⁴⁶Ca in the f7/2–p3/2–p1/2–f5/2 shell model with a contact force, spin 0

⁴⁶Ca is modelled as six neutrons outside an inert ⁴⁰Ca core, in the finite basis of the orbits 0f7/2, 1p3/2, 1p1/2 and 0f5/2 at ε = 0, 2.1, 4 and 6.5 MeV. They interact only through the contact force −C b³ δ(r₁ − r₂), for oscillator orbitals of length b, with C = 50 MeV. Bound E, the lowest of the 137 levels with spin I = 0.

Bounds are rounded outwards (lower ones down, upper ones up). Gaps come from the printed numbers.

Some diagonal elements of the interaction V, in MeV:
f7/2–f7/2, J = 0, 2, 4, 6: −2.43, −0.58, −0.28, −0.14
f7/2–p3/2, J = 2…5: −0.70, 0, −0.22, 0
f7/2–p1/2, J = 3, 4: 0, −0.30
p3/2–p3/2, J = 0, 2: −1.80, −0.36
p3/2–p1/2, J = 1, 2: 0, −0.72
p1/2–p1/2, J = 0: −0.90
Between J = 0 pairs in f7/2, p3/2, p1/2, f5/2, V ≈ [−2.43, −0.97, −0.68, −2.11; −0.97, −1.80, −1.27, −0.84; −0.68, −1.27, −0.90, −0.59; −2.11, −0.84, −0.59, −1.82].

Average over all determinants of (f7/2)⁶. Pair counts times means of the unrounded V are 15·(−0.347) for f7/2–f7/2. With Σε = 0, this centroid, taken without regard to spin, is −5.21.

H is the sum over 15 pairs of V + (ε₁ + ε₂)/5, whose lowest eigenvalues are at least −4.336 (J = 0), −1.315 (J = 2), −0.848 (J = 0) and −0.620 (J = 4). So E ≥ 15·(−4.336) ≥ −65.04. By Yang's bound one pair state holds at most 6·16/(2·20) = 12/5 pairs, so filling the multiplets gives E ≥ (12/5)·(−4.336) + 12·(−1.315) + (3/5)·(−0.848) ≥ −26.70.

Minimizing ⟨H⟩ over two-body density matrices that obey necessary conditions gives a lower bound. Coupled to good angular momentum, the matrix has 94 entries, with ⟨I²⟩ = 0. D, Q and G require ⟨O†O⟩ ≥ 0 for O = aa, a†a† and a†a, and T1 and T2 require ⟨O†O + OO†⟩ ≥ 0 for a†a†a† and a†a†a, in blocks labelled by the rank of O. Where a row's optimum clearly violates a block not yet imposed, one is named.
conditions | blocks, largest size | E ≥ | gap | violated eigenvalue | time
D | 7, 8 | −37.729 | 838% | G(1): −1.4 | 30 ms
DQ | 14, 8 | −37.729 | 838% | G(1): −1.4 | 50 ms
DG | 15, 13 | −8.828 | 4.3% | T2(9/2): −0.015 | 0.1 s
DQG | 22, 13 | −8.828 | 4.3% | T2(9/2): −0.015 | 0.2 s
+T1 | 31, 28 | −8.828 | 4.3% | T2(9/2): −0.015 | 0.4 s
+T2 | 41, 89 | −8.691 | 0.37% | – | 3 s
From above, seniority 0 (15 states, 10 ms) gives −8.624 and diagonalization (3,952 states, 0.2 s) gives −8.678. So −8.691 ≤ E ≤ −8.678 MeV, with the lower bound from the +T2 row, whose own certificate isn't printed. Gaps to that upper bound are shares of 3.468 MeV, the trial state's gain below the centroid.

In the trial state, the DQG certificate's squares make up its gap of 0.150 MeV (D 61%, G 39%). Of its 8 G blocks, these matter most. Listed, from unrounded values, are the lowest eigenvalue at the DQ optimum, the MeV lost if the block is dropped, its squares' value in the trial state, and the main transitions in its leading square (where that is well determined).
block | eigenvalue | loss | value | transitions
(1) | −1.39 | 2.5 | 0.01 | –
(3) | −1.39 | 0.57 | 0.03 | 40% f5/2→f5/2, 18% f5/2→p1/2, 13% p1/2→f5/2
(5) | −0.76 | 0.28 | 0.01 | 53% f7/2→f7/2, 41% f5/2→f5/2, 6% p3/2→f7/2
(2) | −1.33 | 0.048 | 0.01 | 34% f5/2→p3/2, 15% f5/2→p1/2, 14% p1/2→p3/2

The orbits' occupations (uncertified), and the number of pairs in the fullest J = 0 state:
optimum | f7/2 | p3/2 | p1/2 | f5/2 | pairs
DQ | 2.79 | 1.39 | 0.63 | 1.19 | 9.29
DQG | 5.50 | 0.30 | 0.06 | 0.14 | 1.70
+T1 | 5.50 | 0.30 | 0.06 | 0.14 | 1.70
+T2 | 5.52 | 0.29 | 0.06 | 0.13 | 1.71
seniority 0 | 5.51 | 0.31 | 0.06 | 0.13 | 1.73
diagonalization | 5.52 | 0.30 | 0.06 | 0.13 | 1.71

The lowest level of each of these spins, with the same H, has these two lower bounds and upper bound:
I | DQG | +T2 | E ≤
0 | −8.83 | −8.70 | −8.67
2 | −8.62 | −8.41 | −6.22
4 | −8.09 | −7.61 | −5.84
6 | −7.08 | −6.22 | −5.69
8 | −5.46 | −3.83 | −2.04
10 | −3.01 | −0.26 | 1.13
Above the I = 0 level, I = 2 lies at 0.26 to 2.48, I = 4 lies at 1.06 to 2.86 and I = 6 lies at 2.45 to 3.01 MeV, and I = 8 and 10 lie above it too.